The ground-state spin of Ni₄Fe₄ as a pair of butterflies linked at the bodies

Sites 1, 2, 7, 8 are Ni²⁺ (s = 1); sites 3, 4, 5, 6 are Fe³⁺ (s = 5/2). H = Σ J Sᵢ·Sⱼ over 12 bonds (model values, cm⁻¹):
J = 40 on 1–3, 1–4, 2–3, 2–4, 5–7, 5–8, 6–7, 6–8
J = 30 on 1–5, 2–6
J = 20 on 5–6
J = −4 on 1–2
Without diagonalizing, which total spin from 0 to 14 has the least energy E(S)? M is the total Sᶻ.

Bounds are rounded outwards (lower ones down, upper ones up). Differences and the percentage come from the printed bounds.

Lieb–Mattis fails on the loop 5–6–7–5, with its 3 antiferromagnetic bonds. A best collinear state turns 3, 4, 5, 6 down and frustrates 5–6, for an energy −1079 + 2×125 = −829 and |M| = 6.

S(A) sums the spins on the sites A, and a ⊗ b → c gives the sizes of two spins and of their sum. In a coupled state Sᵢ acts as gᵢS(A) (projection theorem), with g = 1 at first. Joining A to B adds the energy K times the product S(A)·S(B), where K = Σ J gᵢgⱼ over the bonds between them:
  Align S(1,2) to 2: g = 1/2, inner bonds −4×1 = −4.
  Align S(3,4) to 5: g = 1/2.
  Align S(5,6) to 5: g = 1/2, inner bonds 20×6.25 = 125.
  Align S(7,8) to 2: g = 1/2.
  S(5,6) with S(7,8), 5 ⊗ 2 → 3: product (12 − 30 − 6)/2 = −12, K = 4×40×(1/2)×(1/2) = 40, energy −480; g scales by (30 − 12)/12 = 3/2 and −1/2.
  S(3,4) with S(5,6,7,8), 5 ⊗ 3 → 8: product (72 − 30 − 12)/2 = 15, K = 0, energy 0; g scales by (30 + 15)/72 = 5/8 and 3/8.
  S(1,2) with S(3…8), 2 ⊗ 8 → 6: product (42 − 6 − 72)/2 = −18, K = 4×40×(5/16)×(1/2) + 2×30×(9/32)×(1/2) = 33.4375, energy −601.875.
So min E ≤ −4 + 125 − 480 − 601.875 = −960.875, with S = 6. A matrix-product state certifies E(6) ≤ −973.97. Any sector with a lower bound above that is out.

Split H − 160M into solvable pieces, whose minima add up to a lower bound. M′ is a piece's own M:
  −4 S₁·S₂ is least at 1 ⊗ 1 → 2: 4×(−1) = −4
  30 S₁·S₅ is least at 1 ⊗ 5/2 → 3/2: 30×(−3.5) = −105; likewise S₂·S₆
  20 S₅·S(7,8) − 40M′ is least at 5/2 ⊗ 2 → 3/2: 20×(−5.5) − 40×(3/2) = −170; likewise S₆·S(7,8)
  5 S(5,6,7)² − 40M′ is least at spin 3: 5×12 − 40×3 = −60; likewise S(5,6,8)²
  40 S(1,2)·S(3,4) − 160M′ is least at 2 ⊗ 5 → 3: 40×(−12) − 160×3 = −960
  10 S(5,6)·S(7,8) − 40M′ is least at 5 ⊗ 2 → 3: 10×(−12) − 40×3 = −240
Bonds in several pieces get their full J: 2×10 = 20 on 5–6; 20 + 2×10 = 40 on 5–7 (and bonds equivalent by symmetry). The pieces' fields total 160 on 1, 2, 3, 4; 4×40 = 160 on 5, 6, 7, 8. Subtract the squares' s(s+1) terms, 195. The sum is −4 − 2×105 − 2×170 − 2×60 − 960 − 240 − 195 = −2069, so at M = S, E(S) ≥ −2069 + 160S. That reaches −973.97 at S ≈ 6.84, and excludes S ≥ 7.

A moment bound minimizes ⟨H⟩ requiring only ⟨O†O⟩ ≥ 0 for spin polynomials O of a given degree (at degree 3, scalars and vectors on connected sites), and that S² acts as S(S+1) in the moments used. Optimality adds two facts about a sector's lowest state: ⟨[H, Sᵢ·Sⱼ×Sₖ]⟩ = 0, and ⟨[O, [H, O]]⟩ ≥ 0 for O = Σ c Sᵢ·Sⱼ. Certified bounds on E(S) (costs are for S = 6), with a dash where one wasn't run:
S | multiplets | degree 1 (11 moments, <0.1 s) ≥ | degree 2 (117, <0.1 s) ≥ | + optimality (117, 0.2 s) ≥ | + degree 3 (448, 0.3 s) ≥ | trial ≤
0 | 330 | −941.11 | – | – | – | –
1 | 933 | −1074.98 | −781.30 | – | – | –
2 | 1383 | −1173.52 | −838.52 | – | – | –
3 | 1624 | −1268.59 | −893.23 | – | – | –
4 | 1648 | −1344.75 | −943.68 | – | – | –
5 | 1489 | −1398.48 | −970.88 | −970.64 | −968.72 | −968.65
6 | 1211 | −1383.63 | −974.81 | −974.63 | −974.00 | −973.97
7 | 890 | −1236.71 | −826.33 | −825.65 | −821.96 | −821.72
The spins not listed are already excluded.

Degree 1 removes S = 0; degree 2 removes S = 1 to 5. E(6) is enclosed to 0.03 cm⁻¹ (0.0031% of 973.97). So the ground state has S = 6, as the collinear state suggests. The lowest level of another spin lies between −968.72 + 973.97 = 5.25 and −968.65 + 974 = 5.35 cm⁻¹ higher.

Uncertified mean ⟨Sᶻᵢ⟩ at M = S = 6 in the last relaxation (trial state in brackets): −0.84 (−0.84) on {1,2}, 2.37 (2.37) on {3,4}, 2.25 (2.25) on {5,6}, −0.78 (−0.78) on {7,8}.